Certified bond orders and spin densities of a C₁₂H₁₂ non-Kekulé diradical with one square in the Hubbard model

The molecule is C₁₂H₁₂, with the SMILES [CH2]C=C(C=C)C([CH2])=CC1=CC=C1. Its 12 carbons, numbered in that order, have one π orbital each, and the 12 bonds are 1–2–3–4–5, 6–7, 8–9–10–11–12, 3–6, 6–8 and 9–12. The Hamiltonian is H = −t Σ hᵢⱼ + U Σ nᵢ↑nᵢ↓, where hᵢⱼ = Σσ (c†ᵢσ cⱼσ + h.c.) hops along a bond. Here t = 1 and U = 4, so energies are in units of t.

Consider the lowest state of this finite lattice model with 12 π electrons and total spin S = Sᶻ = 1, or the equal mixture if there are several. We bound its expectation values of 12 local operators X, such as h₁₂, Sᶻ₁₀, n₇↑n₇↓ and S₁·S₂. A bond's order is ⟨hᵢⱼ⟩/2.

Bounds are rounded outwards (lower ones down, upper ones up, after a tiny safety margin that can shift even round values). Ratios and percentages come from the printed numbers.

The Hückel levels are ±2.264, ±2, ±1.279, ±1, ±0.488 and 0 (twice), so 12 free electrons leave an open shell, with two in the two orbitals at 0. A Lanczos vector of spin 1 over 627,264 determinants shows that the lowest triplet has ⟨H⟩ ≤ −6.5254, against −5.4472 for the best determinant found, a correlation energy of 1.0782. So that triplet's ⟨X⟩ lies between the least and greatest values over all moments that obey its ceiling on ⟨H⟩, make ⟨A†B⟩ a positive semidefinite matrix, and have ⟨A†Z⟩ = 0 for Z = Σnᵢ − 12 and the total Sᶻ − 1 and S⁺. They are also invariant under particle–hole conjugation and the four permutations of the atoms that preserve H. A and B run over 1, cᵢσ, nᵢ, nᵢ↑nᵢ↓, cᵢ↑cᵢ↓ and the spins Sᵢ and the families below, together with adjoints, spin-rotated images and i ↔ j.

level | added | moments | ⟨H⟩ ≥ | room under the ceiling | room/correlation energy | seconds for all X
1 | nᵢ↓cᵢ↑ on the 12 atoms | 452 | −7.4543 | 0.9289 | 86% | 5.0
2 | Sᶻᵢcⱼ↑ + S⁻ᵢcⱼ↓ on the 12 bonds | 843 | −6.8873 | 0.3619 | 34% | 20
3 | Sᶻᵢcₖ↑ + S⁻ᵢcₖ↓ on the 13 pairs i, k two bonds apart | 1553 | −6.7235 | 0.1981 | 18% | 90
4 | stationarity conditions, ⟨[H, A†B]⟩ = 0, true of any eigenstate, for A and B of the form cᵢ↑ or nᵢ↓cᵢ↑ | 1662 | −6.7210 | 0.1956 | 18% | 140

Each end of each interval on ⟨X⟩ has its own verified certificate.

X | free electrons | level 1 | level 2 | level 3 | level 4 | symmetry-averaged trial state
h₁₂ | 1.656 | [0.10, 1.86] | [0.56, 1.68] | [0.753, 1.584] | [0.852, 1.540] | 1.226
h₂₃ | 1.020 | [0.04, 1.39] | [0.31, 1.27] | [0.419, 1.176] | [0.486, 1.130] | 0.794
h₃₆ | 0.904 | [−0.41, 1.75] | [0.01, 1.50] | [0.209, 1.366] | [0.294, 1.269] | 0.759
h₆₇ | 1.487 | [−0.39, 1.92] | [0.06, 1.73] | [0.307, 1.588] | [0.406, 1.536] | 1.086
h₉,₁₀ | 0.749 | [−0.04, 1.35] | [0.21, 1.14] | [0.318, 1.020] | [0.384, 0.946] | 0.668
h₁₂ − h₉,₁₀ | 0.907 | [−0.85, 1.51] | [−0.28, 1.20] | [−0.048, 1.055] | [0.092, 0.971] | 0.558
Sᶻ₁₀ | 0.250 | [−0.31, 0.48] | [−0.26, 0.44] | [−0.138, 0.410] | [−0.134, 0.393] | 0.269
Sᶻ₁₁ | 0.000 | [−0.31, 0.51] | [−0.30, 0.44] | [−0.295, 0.333] | [−0.286, 0.315] | −0.146
n₆↑n₆↓ | 0.250 | [0.00, 0.37] | [0.037, 0.234] | [0.056, 0.202] | [0.067, 0.198] | 0.121
n₇↑n₇↓ | 0.234 | [−0.01, 0.32] | [0.000, 0.183] | [0.007, 0.147] | [0.019, 0.141] | 0.064
S₁·S₂ | −0.257 | [−0.73, 0.73] | [−0.66, −0.15] | [−0.625, −0.262] | [−0.598, −0.267] | −0.495
S₃·S₆ | −0.077 | [−0.72, 0.72] | [−0.57, 0.18] | [−0.480, 0.094] | [−0.470, 0.090] | −0.188

Level 2 proves that the interaction lowers ⟨n₇↑n₇↓⟩. Level 3 proves that the interaction lowers ⟨S₁·S₂⟩. Level 4 proves that bond 1–2 has a higher order than 9–10. No level proves that the spin density on atom 11 is negative, as in the trial state. Subtracting level 4's intervals of h₁₂ and h₉,₁₀ would give [−0.094, 1.156], 1.42 times as wide as bounding the difference itself. Stationarity narrows the intervals by 2% for S₃·S₆ up to 20% for h₁₂ − h₉,₁₀.

A worse trial state raises the ceiling. At level 3 the interval for h₉,₁₀ then grows like this:

ceiling raised by | room | interval | width/√room
0 | 0.1981 | [0.318, 1.020] | 1.6
0.2 | 0.3981 | [0.163, 1.137] | 1.5
0.6 | 0.7981 | [−0.054, 1.273] | 1.5
3 | 3.1981 | [−0.795, 1.415] | 1.2

From the first row to the third, the width goes as the room to the power 0.46, near the ½ expected if the least energy at fixed ⟨X⟩ is quadratic in ⟨X⟩.